The 1⁺ sectors of a biexciton of mass ratio 1.5

Two holes (1, 2) of charge +1 and mass 1.5 and two electrons (3, 4) of charge −1 and mass 1 move in continuous three-dimensional space, with H = Σ pᵢ²/2mᵢ + Σᵢ<ⱼ qᵢqⱼ/rᵢⱼ, ħ = 1 and zero total momentum. The orbital function has L = 1 and even parity. A sector is named by its signs under exchange of the holes and of the electrons, +1 for a spin singlet and −1 for a triplet. Where does each sector's continuum start, and can levels be proved to lie below it?

Bounds are rounded outwards (lower ones down, upper ones up).

A trial energy proves binding if it's below the lowest breakup that the sector's symmetry allows. An exciton has the reduced mass 3/5, levels at (−3/10)/n², and ⟨r⟩ = 2.50 in 1s. Two s excitons have L = 1 only with odd parity, so here one must have angular momentum of its own. Excitons in different states can be combined with any signs. A verified local energy (Barta) puts the trion with two holes above −0.3175 and that with two electrons above −0.3156, which is higher than any threshold below.

The trial functions are sums of 1, 4, 12, 35, 100 and 300 correlated Gaussians times a cross product, projected on each sector, optimized under a growing cap on their widths and evaluated in ball arithmetic. A last basis of 450 is optimized for four levels. Mean distances are uncertified.

Sector (+1, +1): the threshold is 1s + 2p, at (−3/10)(1 + 1/4) = −3/8 ≈ −0.37500.
Upper bounds: −0.32518, −0.37086, −0.37450, −0.37488, −0.37490, −0.37498 (46 s).
Four Ritz values: −0.37499, −0.37497, −0.37495, −0.37490.
The best, −0.37499, isn't below the threshold, which neither proves nor excludes binding.

Sector (+1, −1): the threshold is 1s + 2p, at (−3/10)(1 + 1/4) = −3/8 ≈ −0.37500.
Upper bounds: −0.32506, −0.37080, −0.37448, −0.37487, −0.37494, −0.37498 (31 s).
Four Ritz values: −0.37499, −0.37497, −0.37495, −0.37491.
The best, −0.37499, isn't below the threshold, which neither proves nor excludes binding.

Sector (−1, +1): the threshold is 1s + 2p, at (−3/10)(1 + 1/4) = −3/8 ≈ −0.37500.
Upper bounds: −0.32511, −0.37082, −0.37448, −0.37487, −0.37496, −0.37498 (45 s).
Four Ritz values: −0.37499, −0.37497, −0.37495, −0.37491.
The best, −0.37499, isn't below the threshold, which neither proves nor excludes binding.

Sector (−1, −1): the threshold is 1s + 2p, at (−3/10)(1 + 1/4) = −3/8 ≈ −0.37500.
Upper bounds: −0.32180, −0.37090, −0.37449, −0.37487, −0.37496, −0.37498 (33 s).
Four Ritz values: −0.37499, −0.37497, −0.37495, −0.37491.
The best, −0.37499, isn't below the threshold, which neither proves nor excludes binding.